The monomer–dimer gas on a two-dimensional net with coordination 4

The infinite net has sites A, B and C in each cell (r₁,r₂). The bonds are A–A(0,1), A–C, A–C(−1,0), B–B(0,1), B–C, B–C(−1,0) and their translates, where a bare letter means cell 0. Dimers cover bonds, no two sharing a site, with activity z = 1/4. Bound the pressure p = lim (ln Z)/N per site.

Bounds are rounded outwards (lower ones down, upper ones up). Gaps and percentages come from the printed numbers.

By Heilmann–Lieb the matching polynomial's roots are real, with squares x ≤ 4(4 − 1) = 12. So p is the mean of g(x) = ½ ln(1 + (1/4)x), whose derivatives alternate in sign. By Godsil, ⟨xᵏ⟩ counts closed walks of length 2k on the tree of self-avoiding paths.

From A or B, the paths of 1, 2, … steps number 4, 12, 36, 106, 310, and the closed walks of 2, 4, … steps 4, 4² + 4×3 = 28, 4³ + 2×4×12 + 4×3² + 36 = 232, then 2090 and 19800.
From C, the paths of 1, 2, … steps number 4, 12, 36, 104, 312, and the closed walks of 2, 4, … steps 4, 4² + 4×3 = 28, 4³ + 2×4×12 + 4×3² + 36 = 232, then 2088 and 19752.
With one ring of 4 bonds per cell, the mean first departs from that on the tree of all non-reversing paths at k = 4: 2092 − 8×1/3 = 6268/3.

For k = 0, 1, …, the moments mₖ = ⟨xᵏ⟩ begin 1, 4, 28, 232, 6268/3, 19784, 193736, 1943344. The means of (12 − x)xᵏ begin 8, 20, 104, 2084/3, 5288, 43672.

A Gauss, Radau or Lobatto rule replaces the spectrum by a few weighted nodes with the same moments up to order K, fixing none, one or both ends of x's range as nodes. The others are the roots of a polynomial that is orthogonal under the weight which vanishes at those ends. The rule integrates a Hermite interpolant of g, whose remainder has one sign, so rules with a node at 0 give lower bounds and the others upper bounds.
K = 1: Lobatto gives (2/3) g(0) + (1/3) g(12), so p ≥ 0.231.
   Gauss gives g(4), so p ≤ 0.347.
K = 2: Radau gives (3/7) g(0) + (4/7) g(7), so p ≥ 0.289.
   Radau gives (16/19) g(5/2) + (3/19) g(12) ≈ 0.2044 + 0.1094, so p ≤ 0.314.
K = 3: Lobatto gives (9/26) g(0) + (125/221) g(26/5) + (3/34) g(12) ≈ 0 + 0.23555 + 0.06116, so p ≥ 0.2967.
   Gauss, from the roots of x² − 10x + 12, gives 0.6387 g(5 − √13) + 0.3613 g(5 + √13) ≈ 0.0955 + 0.2074, so p ≤ 0.3029.
K = 4: Radau, from the roots of 27x² − 349x + 877, gives (237/877) g(0) + 0.48241 g(3.415) + 0.24735 g(9.511) ≈ 0 + 0.1489 + 0.1505, so p ≥ 0.2994.
   Radau, from the roots of 81x² − 652x + 577, gives 0.548297 g(1.0123) + 0.398047 g(7.037) + (237/4417) g(12) ≈ 0.06185 + 0.20200 + 0.03719, so p ≤ 0.3011.
K = 5: Lobatto, from the roots of 1731x² − 18852x + 37907, gives 0.2336 g(0) + 0.43787 g(2.6609) + 0.29389 g(8.2299) + 0.03468 g(12) ≈ 0 + 0.11165 + 0.16422 + 0.02404, so p ≥ 0.29991.
   Gauss, from the roots of 711x³ − 11304x² + 44231x − 25364, gives 0.4528 g(0.6898) + 0.3694 g(5.133) + 0.17780 g(10.076) ≈ 0.03602 + 0.15249 + 0.11185, so p ≤ 0.30036.
K = 6: Radau, from the roots of 19023x³ − 356853x² + 1886730x − 2445983, gives 0.1953 g(0) + 0.378261 g(1.92596) + 0.29198 g(6.3975) + 0.134496 g(10.4355) ≈ 0 + 0.074337 + 0.139460 + 0.086306, so p ≥ 0.30010.
   Radau, from the roots of 79680x³ − 1103577x² + 3642924x − 1679689, gives 0.4039 g(0.5487) + 0.35065 g(4.2402) + 0.2225 g(9.061) + 0.02295 g(12) ≈ 0.02596 + 0.12671 + 0.13165 + 0.01591, so p ≤ 0.30023.

Gaps are relative to the last row's midpoint, p ≈ 0.300, and K = 9 is skipped.
K | p ≥ | p ≤ | gap/p
6 | 0.30010 | 0.30023 | 0.043%
7 | 0.300140 | 0.300177 | 0.012%
8 | 0.300155 | 0.300167 | 0.0040%
10 | 0.30016009 | 0.30016103 | 0.00031%
11 | 0.30016036 | 0.30016064 | 9.3×10⁻⁵%
These rules and 16 exact moments took 3 s. The Mayer series begins 1/2 − 7/16 + 29/48 − 1567/1536 ≈ −0.3535, with growing terms from the second on. Over a range of z, K = 8 gives:
z | p ≥ | p ≤
1/16 | 0.104368 | 0.104369
1/8 | 0.182727 | 0.182729
1/4 | 0.300155 | 0.300167
1/2 | 0.46036 | 0.46055
1 | 0.6612 | 0.6627
5/2 | 0.976 | 0.988

The covered share of the sites is ρ = ⟨zx/(1 + zx)⟩. Its derivatives in x alternate too, and the rules without the top node are Padé approximants. These are the first few.
ρ ≤ 4z/(1 + 4z) = 0.5000
ρ ≥ 4z/(1 + 7z) ≥ 0.3636
ρ ≤ (4z + 12z²)/(1 + 10z + 12z²) ≤ 0.4118
ρ ≥ (108z + 640z²)/(27 + 349z + 877z²) ≥ 0.3963
ρ ≤ (2844z + 25308z² + 25364z³)/(711 + 11304z + 44231z² + 25364z³) ≤ 0.4015
K = 11 gives 0.4002323 ≤ ρ ≤ 0.4002358. The Bethe approximation, which ignores rings, gives p ≈ 0.300105, and that lies 0.018% of p below the lower bound. As z → ∞, the upper rule for ½⟨ln x⟩ puts the entropy of close-packed dimers at most 0.3491 per site, where the Brègman–Kahn–Lovász bound ln(4!)/8 is 0.3973.